Ising model on the spinel cation lattice, with J₁, J₂, J₃ and Y

The infinite spinel cation lattice has sites (1,1,−3), (3,−1,−1) of type A and (0,0,0), (2,2,0), (2,0,2), (0,2,2) of type B, repeated with periods (4,4,0), (4,0,4) and (0,4,4), with metric R² = x² + y² + z². Each site has a spin σ = ±1, and H = Σ J σᵢσⱼ + Σ Y σᵢσⱼσₖσₗ, counting each pair once, with couplings labelled by symmetry class. Y acts on every image of the tetrahedron (3,−1,−1), (0,0,0), (2,2,0), (2,0,2) (4/3 per site).

class | R² | example | pairs per site
1 | 8 | (0,0,0) to (2,2,0), B–B | 2
2 | 11 | (−3,1,1) to (0,0,0), A–B | 4
3 | 12 | (−1,3,−1) to (−3,1,1), A–A | 2/3

Bound the ground-state energy per site, E₀, for (J₁, J₂, J₃, Y) = (5, −1, 3, −2), (4, 3, −2, 1), (−4, −2, 3, 1) and (5, −3, 4, 1).

With spatial averages C = ⟨σᵢσⱼ⟩ and U = ⟨σᵢσⱼσₖσₗ⟩, the energy per site is E = 2J₁C₁ + 4J₂C₂ + (2/3)J₃C₃ + (4/3)YU. An inequality that holds in every state of a small cluster can be averaged over all the cluster's symmetry images. That makes it a linear constraint on these moments in any configuration, periodic or not. Below, a, b, c, … are the values on a cluster's sites, in order, and brackets give the classes of their pairs. Each step adds a constraint that the last optimum violates, and minimizes E again. The steps were picked from a wider search, with the final certificate known.

For (5, −1, 3, −2), E = 10C₁ − 4C₂ + 2C₃ − (8/3)U. Term by term, E ≥ −56/3 at the moments (C₁, C₂, C₃, U) = (−1, 1, −1, 1).
On the equilateral triangle a (0,0,0), b (2,2,0), c (2,0,2) [all pairs in class 1], ⟨(a+b+c)²⟩ = 3 + 6C₁ ≥ 1, as the sum is odd, so L₁ = 1 + 3C₁ ≥ 0. It was −2 at the last optimum; now linear programming gives E ≥ −12 at (−1/3, 1, −1, 1).
On the triangle a (−1,3,−1), b (0,0,0), c (−3,1,1) [ab, bc in class 2; ac in 3], (a−b+c)² ≥ 1 gives L₂ = 1 − 2C₂ + C₃ ≥ 0. It was −2; now E ≥ −8 at (−1/3, 1, 1, 1).
On the tetrahedron a (3,−1,−1), b (0,0,0), c (2,2,0), d (2,0,2) [bc, bd, cd in 1; ab, ac, ad in 2; abcd in U], ⟨(1−a)(1+b)(1+c)(1+d) + (1+a)(1−b)(1−c)(1−d)⟩ = 2 + 6C₁ − 6C₂ − 2U, so L₃ = 1 + 3C₁ − 3C₂ − U ≥ 0. It was −4; now E ≥ −20/3 at (−1/3, −1/3, −1, 1).
On the sites of L₂, (a+b+c)² ≥ 1 gives L₄ = 1 + 2C₂ + C₃ ≥ 0. It was −2/3; now E ≥ −16/3 at (−1/3, 0, −1, 0).
The certificate is E + 16/3 = (2/3)L₁ + (8/3)L₃ + 2L₄, in which no term is negative. From above, a search of periodic cells suggests σ = −1 only where y ≡ 2, 3 mod 4 (6-site cell). Per cell 8 of 12, 12 of 24 and 4 of 4 pairs are antiparallel, which matches the optimum, so E₀ = −16/3.
Relative to the ordering energy (a uniformly random configuration’s energy minus this one’s), 16/3, the gap went 250%, 125%, 50%, 25%, 0, and dropping one constraint reopens it to 25% (L₁), 50% (L₃) or 25% (L₄). For general couplings the multipliers are (2J₁ + 4Y)/3 on L₁, −4Y/3 on L₃, 2J₂ − 2Y on L₄ and (2J₃ + 6Y − 6J₂)/3 on (1 + C₃). Varying Y alone, the proof holds for −2 ≤ Y ≤ −1.

For (4, 3, −2, 1), E = 8C₁ + 12C₂ − (4/3)C₃ + (4/3)U. With L₁ to L₄, E ≥ −52/3 at (−1/3, −1, 1, −1).
On (0,0,0), (−3,1,1), (0,2,2) [ac in 1; ab, bc in 2], (a+b+c)² ≥ 1 gives L₅ = 1 + C₁ + 2C₂ ≥ 0. It was −4/3; now E ≥ −28/3 at (−1/3, −1/3, 1, −1).
On the sites of L₃, ⟨(1−a)(1−b)(1−c)(1−d) + (1+a)(1+b)(1+c)(1+d)⟩ = 2 + 6C₁ + 6C₂ + 2U, so L₆ = 1 + 3C₁ + 3C₂ + U ≥ 0. It was −2; now E ≥ −20/3 at (−1/3, −1/3, 1, 1).
The certificate is E + 20/3 = 4L₅ + (4/3)L₆ + (4/3)(1 − C₃). Take σ = −1 only where x + y − z ≡ 3, 4, 5 mod 8 (6-site cell). Per cell 6 of 12, 18 of 24 and 0 of 4 pairs are antiparallel, and the moments are (0, −1/2, 1, 1/2), so E₀ = −20/3.
Relative to the ordering energy, 20/3, the gap went 160%, 40%, 0, and dropping one constraint reopens it to 40% (L₅) or 40% (L₆). In this structure (2,2,0) and its periodic copies can each change at no cost, and no two share a term, so the residual entropy is at least (1/6) ln 2 per site.

For (−4, −2, 3, 1), E = −8C₁ − 8C₂ + 2C₃ + (4/3)U. With L₁ to L₆, E ≥ −46/3 at (1, 1, 1, −1).
On the tetrahedron a (3,−1,−1), b (0,0,0), c (2,2,0), d (2,0,2), add these lines, whose means follow the arrows:
  −(bc + bd + cd) → −3C₁
  −(ab + ac + ad) → −3C₂
  3abcd → 3U
Over 2⁴ states the least sum is −3, so L₇ = 1 − C₁ − C₂ + U ≥ 0. It was −2; now E ≥ −38/3 at (1, 1, 1, 1).
The certificate is E + 38/3 = 2L₂ + (4/3)L₇ + (20/3)(1 − C₁) + (8/3)(1 − C₂). Take σ = +1 everywhere. Per cell 0 of 12, 0 of 24 and 0 of 4 pairs are antiparallel, which matches the optimum, so E₀ = −38/3.
Relative to the ordering energy, 38/3, the gap went 21%, 0, and dropping one constraint reopens it to 32% (L₂) or 21% (L₇). As U = 1 + L₇ − (1 − C₁) − (1 − C₂), and U ≤ 1 always, any configuration within ε of E₀ has 1 − (3/8)ε ≤ U ≤ 1.

For (5, −3, 4, 1), E = 10C₁ − 12C₂ + (8/3)C₃ + (4/3)U. With L₁ to L₇, E ≥ −86/9 at (−1/3, 1/3, −1/3, −1).
On a (−2,0,−2), b (−1,3,−1), c (0,0,0), d (2,2,0), e (−3,1,1), f (0,2,2), add:
  ac + cf → 2C₁
  −(ab + bc + bf) − 2(ae + ce + ef) → −9C₂
  2be → 2C₃
  af − ad → 0, in a further class 4, with R² = 24
  bcdf → U
Over 2⁶ states the least sum is −4, so L₈ = 4 + 2C₁ − 9C₂ + 2C₃ + U ≥ 0. It was −4/3; now E ≥ −70/9 at (−1/3, 1/3, 1/3, −1).
On a (2,−2,−4), b (4,0,−4), c (5,−3,−3), d (1,1,−3), e (2,−4,−2), f (0,−2,−2), g (6,0,−2), k (4,2,−2), l (3,−1,−1), m (4,−4,0), o (6,−2,0), p (0,0,0), r (2,2,0), s (1,−3,1), t (5,1,1), u (4,−2,2), v (2,0,2), add:
  4(ab + em + fp + go + kr + uv) + 3(ae + af + bg + bk + ef + gk + mo + mu + ou + pr + pv + rv) → 60C₁
  −3(al + bl + el + fl + gl + kl + lm + lo + lp + lr + lu + lv) − 5(ac + ad + bc + bd + ce + cg + cm + co + df + dk + dp + dr + es + fs + gt + kt + ms + ot + ps + rt + su + sv + tu + tv) → −156C₂
  8(cl + dl + ls + lt) → 32C₃
  3(aefl + bgkl + lmou + lprv) → 12U
Over 2¹⁷ states the least sum is −68, so L₉ = 17 + 15C₁ − 39C₂ + 8C₃ + 3U ≥ 0. It was −4/3; now E ≥ −22/3 at (−1/3, 1/3, 1/2, −1).
The certificate is E + 22/3 = (4/3)L₁ + (1/3)L₆ + (1/3)L₉. Take σ = −1 only at (2,0,−6), (3,3,−5), (1,1,−3), (0,−2,−2), (4,2,−2), (2,4,−2), (3,−1,−1), (−1,3,−1), (7,3,−1), (0,−8,0), (2,−6,0), (6,−2,0), (−8,0,0), (0,0,0), (8,0,0), (6,6,0), (0,8,0), (1,−3,1), (1,13,1), (4,−2,2), (2,0,2), (−2,4,2), (−1,−1,3), (−5,3,3), (0,−2,6), (2,0,10), (0,2,10), with periods (4,4,8), (−4,8,4), (8,8,−8) (54-site cell). Per cell 72 of 108, 84 of 216 and 18 of 36 pairs are antiparallel, and the moments are (−1/3, 2/9, 0, −2/3), so −22/3 ≤ E₀ ≤ −62/9. The gap, (1/3)·(4/3) = 4/9, comes from L₉ = 4/3. The search did not close it.
Relative to the ordering energy, 62/9, the gap went 39%, 13%, 6.5%, and dropping one constraint widens it to 11% (L₆) or 13% (L₉). Dropping just L₁ costs nothing. The simpler choice of σ = −1 only at (2,0,−6), (0,2,−6), (1,1,−3), (0,−2,−2), (3,−1,−1), (0,0,0), (−6,2,0), (−2,6,0), (0,8,0), (1,−3,1), (5,1,1), (1,5,1), (4,−2,2), (2,0,2), (−1,−1,3), (0,−4,4), (−2,2,4), (0,4,4), (2,6,4), (1,1,5), (−3,5,5), (0,−2,6), (−2,0,6), (6,0,6), with periods (4,4,8), (4,4,−8), (8,−8,0) (48-site cell) has moments (−1/3, 1/6, −1/4, −1/2), so the certificate's nonzero term is L₉ = 2, and it lies (1/3)·2 = 2/3 above the lower bound.

The searches whose results were kept took 2 s.